Ground-state bootstrap of a double well coupled to a harmonic mode

On the whole of ℝ², with ħ = 1, H = ½(p_x² + p_y²) + V and
  V = 0.5(x² − 3)² + 0.5(y − x/2)².
Bound the ground energy E₀ on both sides.

Bounds, including derived ones, are rounded outwards (lower ones down, upper ones up). Widths, growth factors and percentages come from the printed numbers.

Expanded, V = 0.5x⁴ − 2.875x² − 0.5xy + 0.5y² + 4.5. The ground state is invariant under (x, y) → (−x, −y). The partial derivatives of V are
  V_x = 2x³ − 5.75x − 0.5y
  V_y = −0.5x + y
Stationarity, ⟨[H, O]⟩ = 0, gives
  O = xp_x: ⟨p_x²⟩ = 2⟨x⁴⟩ − 5.75⟨x²⟩ − 0.5⟨xy⟩
  O = yp_y: ⟨p_y²⟩ = −0.5⟨xy⟩ + ⟨y²⟩
  O = xp_y − yp_x: −2⟨x³y⟩ − 0.5⟨x²⟩ + 6.75⟨xy⟩ + 0.5⟨y²⟩ = 0
So E₀ = ⟨ε⟩, with ε = 1.5x⁴ − 5.75x² − xy + y² + 4.5.

Every state has ⟨O†O⟩ ≥ 0, and the ground state also has ⟨O†[H, O]⟩ ≥ 0, as O cannot lower its energy. For O = ∂_x + W, with a polynomial W, these are ⟨P⟩ ≥ 0 and ⟨N⟩ ≥ 0, where
  P = xV_x + W² − W_x, N = ½V_xx − 2WV_x + 0.5|∇W|², and likewise in the other variables.

From below:
  O = ∂_x + 0.3x − 0.4y: P₁ = 2x⁴ − 5.66x² − 0.74xy + 0.16y² − 0.3
  O = ∂_y − 0.4x + 0.9y: P₂ = 0.16x² − 1.22xy + 1.81y² − 0.9
  ε − 0.5P₁ − 0.5P₂ = 0.5x⁴ − 3x² − 0.02xy + 0.015y² + 5.1
This equals 0.5 + Σ vᵀGv, where the positive pivots of G's Gaussian elimination show that it is a sum of squares:
  v = (x², 1), G = [0.5, −1.5045; −1.5045, 4.6], pivots ≈ 0.50, 0.073
  v = (y, x), G = [0.015, −0.01; −0.01, 0.009], pivots ≈ 0.015, 0.0023
Hence E₀ ≥ 0.5.

From below:
  O = ∂_x − 1.56x − 0.106y + 0.538x³: P₃ = 0.289444x⁶ + 0.32144x⁴ − 0.114056x³y − 4.9304x² − 0.16928xy + 0.011236y² + 1.56
  O = ∂_x − 0.212x − 0.106y + 0.401x³: N₄ = −1.604x⁶ + 6.1831045x⁴ + 0.825x³y + 0.306964x² − 1.431xy − 0.106y² − 2.84691
  O = ∂_y − 0.669x + 0.994y + 0.057x³: P₅ = 0.003249x⁶ − 0.076266x⁴ + 0.113316x³y + 0.447561x² − 1.829972xy + 1.988036y² − 0.994
  O = ∂_y − 0.284x + 0.994y + 0.018x³: N₆ = 0.019458x⁴ − 0.036x³y − 0.299336x² + 1.562xy − 1.988y² + 1.034346
  ε − 0.88P₃ − 0.17N₄ − 0.44P₅ − 0.022N₆ = 0.01653972x⁶ + 0.199133999x⁴ − 0.08894776x³y − 1.653773328x² + 0.16306008xy + 0.17713248y² + 4.025779088
This equals 1.22 + Σ vᵀGv:
  v = (x², 1), G = [0.274333999, −0.873486664; −0.873486664, 2.805779088], pivots ≈ 0.27, 0.025
  v = (x³, y, x), G = [0.01653972, −0.04447388, −0.0376; −0.04447388, 0.17713248, 0.08153004; −0.0376, 0.08153004, 0.0932], pivots ≈ 0.017, 0.058, 0.0011
Hence E₀ ≥ 1.22.

From above:
  O = ∂_x + 0.11x − 0.45y + 0.18x³: P₇ = 0.0324x⁶ + 2.0396x⁴ − 0.162x³y − 6.2779x² − 0.599xy + 0.2025y² − 0.11
  O = ∂_x + 0.73x − 0.08y + 0.01x³: N₈ = −0.04x⁶ − 2.80455x⁴ + 0.33x³y + 11.4169x² − 0.19xy − 0.08y² − 2.60535
  O = ∂_y + 0.35x + 0.98y − 0.25x³: P₉ = 0.0625x⁶ − 0.175x⁴ − 0.49x³y + 0.1225x² + 0.186xy + 1.9604y² − 0.98
  O = ∂_y − 0.08x + y: N₁₀ = −0.08x² + 1.16xy − 2y² + 1.0032
  −ε − 0.003P₇ − 0.52N₈ − 0.23P₉ − 0.78N₁₀ = 0.0063278x⁶ − 0.0075028x⁴ − 0.058414x³y − 0.1337293x² + 0.153017xy + 0.1501005y² − 3.701984
This equals −4.06 + Σ vᵀGv:
  v = (x², 1), G = [0.0264972, −0.09086465; −0.09086465, 0.358016], pivots ≈ 0.026, 0.046
  v = (x³, y, x), G = [0.0063278, −0.029207, −0.017; −0.029207, 0.1501005, 0.0765085; −0.017, 0.0765085, 0.048], pivots ≈ 0.0063, 0.015, 0.0021
Hence E₀ ≤ 4.06.

Give weight 1 to x and weight 2 to y and each momentum. Both conditions, for all O up to a total weight, and stationarity, for products of two such O, form a semidefinite program in the moments. Its least and greatest ⟨H⟩ bound E₀, and its duals are checked exactly. The width between the bounds is relative to the zero-point energy, E₀ − min V ≈ 2.14.

constraints | free moments | lower | upper | width | seconds
⟨V⟩ with position moments only | 4 | 0 | none | — | 0.01
weight 2, without ⟨O†[H, O]⟩ ≥ 0 | 4 | 0.59 | none | — | 0.02
weight 2 (6 operators) | 4 | 0.59 | 3.68 | 1.4 | 0.03
weight 3 (10 operators) | 8 | 1.96 | 3.68 | 0.80 | 0.05
weight 4 (20 operators) | 13 | 2.1422 | 2.182 | 0.019 | 0.08
weight 5 (30 operators) | 22 | 2.14463 | 2.1520 | 0.0034 | 0.2
weight 6 (50 operators) | 29 | 2.1449799 | 2.145010 | 1.4×10⁻⁵ | 0.7
weight 7 (70 operators) | 45 | 2.14498110 | 2.14498138 | 1.3×10⁻⁷ | 2

Trial states give E₀ ≤ 2.158 (Hartree product) and E₀ ≤ 2.14498119 (44 oscillator states a variable). The bootstrap's upper bound passes the first at weight 5.

With constraints left out at weight 5, each bound's distance from the opposite end of the best interval, [2.14498110, 2.14498119], grows by the factor in brackets:

restriction | lower | upper
no O above weight 2 mixes variables | 2.1382 (×19) | 2.26 (×16)
⟨O†O⟩ only without momenta | 2.1407 (×12) | 2.165 (×2.9)
⟨O†[H, O]⟩ ≥ 0 only to weight 4, stationarity kept | 2.1422 (×7.9) | 2.182 (×5.3)
⟨O†O⟩ only to weight 4 | 2.14428 (×2.0) | 2.1528 (×1.1)
no O of weight 5 acts on y | 2.1439 (×3.1) | 2.1545 (×1.4)

The same constraints bound other means. The further columns are uncertified.

mean of | certified at weight 5 | a loose optimum at weight 2, without ⟨O†[H, O]⟩ ≥ 0 | Hartree product state
x² | [2.650, 2.674] | 3.01 | 2.68
y² | [1.117, 1.133] | 1.11 | 1.13
xy | [1.251, 1.274] | 1.31 | 1.25
x⁴ | [8.679, 8.776] | 9.07 | 8.78
p_x² | [1.492, 1.544] | 0.17 | 1.55

The variance of x is at least 2.65, so the dipole sum rule makes its polarizability at least 4 × 2.65² ≥ 28.090. A Gaussian with variances 0.16 and 0.5, centred at (−1.6, −0.8), gives E₀ ≤ 2.1853, above the best upper bound by 1.9% of the zero-point energy. The harmonic approximation min V + ½Σω, with min V ≈ 0 and ω ≈ 0.99, 3.50, gives 2.245, which is provably too high.